Ground-state bootstrap of an anharmonic well in a magnetic field

A spinless particle of unit mass and charge moves in ℝ³, with ħ = 1, in a uniform field B = 4 along z. H = ½(p − A)² + V, with A = ½B(−y, x, 0) and
  V = −0.25(x² + y² + z²) + 0.25(x² + y² + z²)² − 0.25xyz.
Bound the ground energy E₀ on both sides.

Bounds, including those on V and trial energies, are rounded outwards (lower ones down, upper ones up). Widths, growth factors and percentages come from the printed numbers, and keep two significant digits.

Expanded,
  H = 0.5p_x² + 0.5p_y² + 0.5p_z² − 2xp_y + 2yp_x + 0.25x⁴ + 0.5x²y² + 0.5x²z² + 0.25y⁴ + 0.5y²z² + 0.25z⁴ − 0.25xyz + 1.75x² + 1.75y² − 0.25z².
Means are averaged over the symmetries (x, y) → (−x, −y); (y, z) → (−y, −z) with complex conjugation; (x, y, z) → (y, −x, −z). The equations of motion are
  i[H, x] = p_x + 2y
  i[H, y] = p_y − 2x
  i[H, z] = p_z
  i[H, p_x] = 2p_y − x³ − xy² − xz² + 0.25yz − 3.5x
  i[H, p_y] = −2p_x − x²y − y³ − yz² + 0.25xz − 3.5y
  i[H, p_z] = −x²z − y²z − z³ + 0.25xy + 0.5z
and stationarity gives
  O = xp_x: ⟨p_x²⟩ + 2⟨xp_y⟩ + 2⟨yp_x⟩ − ⟨x⁴⟩ − ⟨x²y²⟩ − ⟨x²z²⟩ + 0.25⟨xyz⟩ − 3.5⟨x²⟩ = 0
  O = yp_y: ⟨p_y²⟩ − 2⟨xp_y⟩ − 2⟨yp_x⟩ − ⟨x²y²⟩ − ⟨y⁴⟩ − ⟨y²z²⟩ + 0.25⟨xyz⟩ − 3.5⟨y²⟩ = 0
  O = zp_z: ⟨p_z²⟩ − ⟨x²z²⟩ − ⟨y²z²⟩ − ⟨z⁴⟩ + 0.25⟨xyz⟩ + 0.5⟨z²⟩ = 0
No operator lowers the ground energy, so ⟨O†[H, O]⟩ ≥ 0:
  O = x − iy: −⟨xp_y⟩ + ⟨yp_x⟩ + 2⟨x²⟩ + 2⟨y²⟩ + 1 ≥ 0
  O = p_x + ip_y: −2⟨p_x²⟩ − 2⟨p_y²⟩ + ⟨x³p_y⟩ − ⟨x²yp_x⟩ + ⟨xy²p_y⟩ + ⟨xz²p_y⟩ − ⟨y³p_x⟩ − ⟨yz²p_x⟩ + 0.25⟨xzp_x⟩ − 0.25⟨yzp_y⟩ + 3.5⟨xp_y⟩ − 3.5⟨yp_x⟩ + 2⟨x²⟩ + 2⟨y²⟩ + ⟨z²⟩ + 3.5 ≥ 0
  O = p_x − ip_y: 2⟨p_x²⟩ + 2⟨p_y²⟩ − ⟨x³p_y⟩ + ⟨x²yp_x⟩ − ⟨xy²p_y⟩ − ⟨xz²p_y⟩ + ⟨y³p_x⟩ + ⟨yz²p_x⟩ − 0.25⟨xzp_x⟩ + 0.25⟨yzp_y⟩ − 3.5⟨xp_y⟩ + 3.5⟨yp_x⟩ + 2⟨x²⟩ + 2⟨y²⟩ + ⟨z²⟩ + 3.5 ≥ 0
  O = p_x − ix: −⟨p_x²⟩ + 2⟨xp_y⟩ − 2⟨yp_x⟩ − ⟨x⁴⟩ − ⟨x²y²⟩ − ⟨x²z²⟩ + 0.25⟨xyz⟩ − 2⟨x²⟩ + 0.5⟨y²⟩ + 0.5⟨z²⟩ + 2.25 ≥ 0
  O = p_z − iz: −⟨p_z²⟩ − ⟨x²z²⟩ − ⟨y²z²⟩ − ⟨z⁴⟩ + 0.25⟨xyz⟩ + 0.5⟨x²⟩ + 0.5⟨y²⟩ + 2⟨z²⟩ + 0.25 ≥ 0
Products of x and p are Weyl-ordered.

The lowest Landau level and V ≥ −0.083, which a sum of squares proves, give E₀ ≥ 1.917. With mixed moments, H equals 2.21 + Σ v†Gv, where the positive pivots of G's Gaussian elimination show that it is a sum of squares:
  v = (y², x² + z², 1), G = [0.25, 0.2386, −0.27; 0.2386, 0.25, −0.2772; −0.27, −0.2772, 0.3202], pivots ≈ 0.25, 0.022, 0.012
    v†Gv = 0.25x⁴ + 0.4772x²y² + 0.5x²z² + 0.25y⁴ + 0.4772y²z² + 0.25z⁴ − 0.5544x² − 0.54y² − 0.5544z² + 0.3202
  v = (p_z, ixy, iz), G = [0.5, 0.07993, −0.3892; 0.07993, 0.0228, −0.0625; −0.3892, −0.0625, 0.3044], pivots ≈ 0.50, 0.010, 0.0014
    v†Gv = 0.5p_z² + 0.0228x²y² − 0.125xyz + 0.3044z² − 0.3892
  v = (p_y, ip_x, yz, iy, x), G = [0.5, −0.4666, 0, −1.069, −1; −0.4666, 0.5, −0.02862, 1, 1.072; 0, −0.02862, 0.0228, −0.00107, −0.0625; −1.069, 1, −0.00107, 2.29, 2.143; −1, 1.072, −0.0625, 2.143, 2.3044], pivots ≈ 0.50, 0.065, 0.010, 0.0044, 0.0059
    v†Gv = 0.5p_x² + 0.5p_y² − 2xp_y + 2yp_x + 0.0228y²z² − 0.125xyz + 2.3044x² + 2.29y² − 2.141
So E₀ ≥ 2.21.

By themselves, squares O†O with O above weight 2 add nothing, since their leading terms can't cancel. They count in the rows that impose both ⟨O†O⟩ ≥ 0 and ⟨O†[H, O]⟩ ≥ 0. The weights are 1 for x, y and z and 2 for each momentum. The table has the least and greatest ⟨H⟩ that the constraints allow, for all O up to a weight, from exactly checked semidefinite duals. The width between them is relative to E₀ − min V ≈ 2.49.

constraints | free moments | lower | upper | width | seconds
squares only | 12 | 2.22 | none | — | 0.02
both, weight 2 | 12 | 2.22 | 2.65 | 0.17 | 0.06
both, weight 3 | 32 | 2.4036 | 2.428 | 0.0098 | 0.2
both, weight 4 | 68 | 2.4052139 | 2.405309 | 3.8×10⁻⁵ | 2
both, weight 5 | 135 | 2.40522044 | 2.40522052 | 3.2×10⁻⁸ | 21

A trial state with 24 oscillator states a mode gives E₀ ≤ 2.40522046. With constraints left out at weight 3, each bound's distance from the opposite end of the best interval, [2.40522044, 2.40522046], grows by the factor in brackets:

restriction | lower | upper
momenta appear in no product | 2.377 (×17) | 2.64 (×10)
no O above weight 2 mixes variables | 2.390 (×9.4) | 2.465 (×2.6)
⟨O†[H, O]⟩ ≥ 0 only to weight 2, stationarity kept | 2.22 (×110) | 2.65 (×11)
⟨O†O⟩ only to weight 2 | 2.22 (×110) | 2.65 (×11)

With ⟨H⟩ at most the trial state's energy, the constraints bound other means, beside uncertified values.

mean of | certified at weight 3 | an optimum with squares only
L = xp_y − yp_x | [0.00007, 0.011] | 0.0056
x² + y² | [0.4537, 0.4595] | 0.47
(x² + y²)² | [0.405, 0.417] | 0.26

The trial states (x + iy)ᵐ exp(−(x² + y²)/4v − z²/1.6) have energies
  m = 0: 0.25/v + 0.3325 + 3.9v + 2v² ≤ 2.423 at v = 0.23
  m = 1: 0.5/v − 1.6675 + 7.8v + 6v² ≤ 2.612 at v = 0.22
At B = 0, weight 3 and a trial state put the ground energy in [1.2042, 1.2075], so the diamagnetic shift is in [1.19772, 1.20103]. Keeping the zero-field state adds B²⟨x² + y²⟩/8 ≈ 1.689, which is 41% above the shift's upper bound. In other fields, at weight 3:

B | E₀ | ⟨xp_y − yp_x⟩
2 | [1.582, 1.618] | [−0.003, 0.028]
6 | [3.348, 3.373] | [0.0002, 0.041]
8 | [4.326, 4.352] | [0.0001, 0.081]